The band edge of a layered potential

A particle on the line has H = −d²/dx² + V (ħ²/2m = 1). V is periodic, and each period has layers of widths w = (1/4, 1/2, 1/2, 1/2, 1) and heights h = (0, 2, 0, 6, 8). Enclose the bottom E₀ of the spectrum.

Bounds are rounded outwards (lower ones down, upper ones up), the free gap is rounded down, and the rank-one test's sum is rounded up. Percentages come from the rounded numbers as printed.

The bottom belongs to a periodic function, and H ≥ V + W′ − W² for any W. The mean of V is μ = (1 + 3 + 8)/(11/4) = 48/11, an upper bound. With W′ = μ − V, W passes the interfaces at 0, 12/11, 25/11, 49/11, 40/11, 0 plus a constant, so centring it gives E₀ ≥ 48/11 − (49/22)² = −289/484 > −0.598, no better than min V.

On one period −d²/dx² ≥ Δ(1 − |1⟩⟨1|), with Δ ≤ 4π²/(Σw)², the free gap, and |1⟩ the normalized constant. By Cauchy–Schwarz, H ≥ E if E < Δ and Σw/(h + Δ − E) ≤ Σw/Δ. Here 64π²/121 > 26/5 = Δ, and E = 7/3 passes the rank-one test: 15/172 + 15/146 + 15/86 + 15/266 + 15/163 ≤ 0.513 ≤ 55/104. So E₀ ≥ 7/3 > 2.333.

For an upper bound let g be periodic with mean zero and g″ = V − μ, so that ∫Vg = −∫g′². At depth t in each layer, the first-order correction is
  g = −1/44 + 26t/11 − 24t²/11: ∫g′² = 103/121, ∫g² = 2003/116160
  g = 19/44 + 14t/11 − 13t²/11: ∫g′² = 211/726, ∫g² = 6311/29040
  g = 17/22 + t/11 − 24t²/11: ∫g′² = 169/242, ∫g² = 2897/14520
  g = 3/11 − 23t/11 + 9t²/11: ∫g′² = 349/242, ∫g² = 1339/29040
  g = −25/44 − 14t/11 + 20t²/11: ∫g′² = 508/363, ∫g² = 777/1936
In all ∫g′² = 103/22, ∫g² = 3103/3520 and ∫(V − μ)g² = 547/7260. So 1 + (3/4)g gives E₀ ≤ 48/11 + (−1545/352 + 1641/38720)/(11/4 + 27927/56320) < 3.025.

So 2.333 ≤ E₀ ≤ 3.025, a gap of 51% of the depth below V's mean (1.36). Numerically (uncertified) E₀ ≈ 3.0005. On the same scale the lower bounds −0.598 and 2.333 miss it by 265% and 49%, and the upper bounds 4.364 and 3.025 by 100% and 1.8%.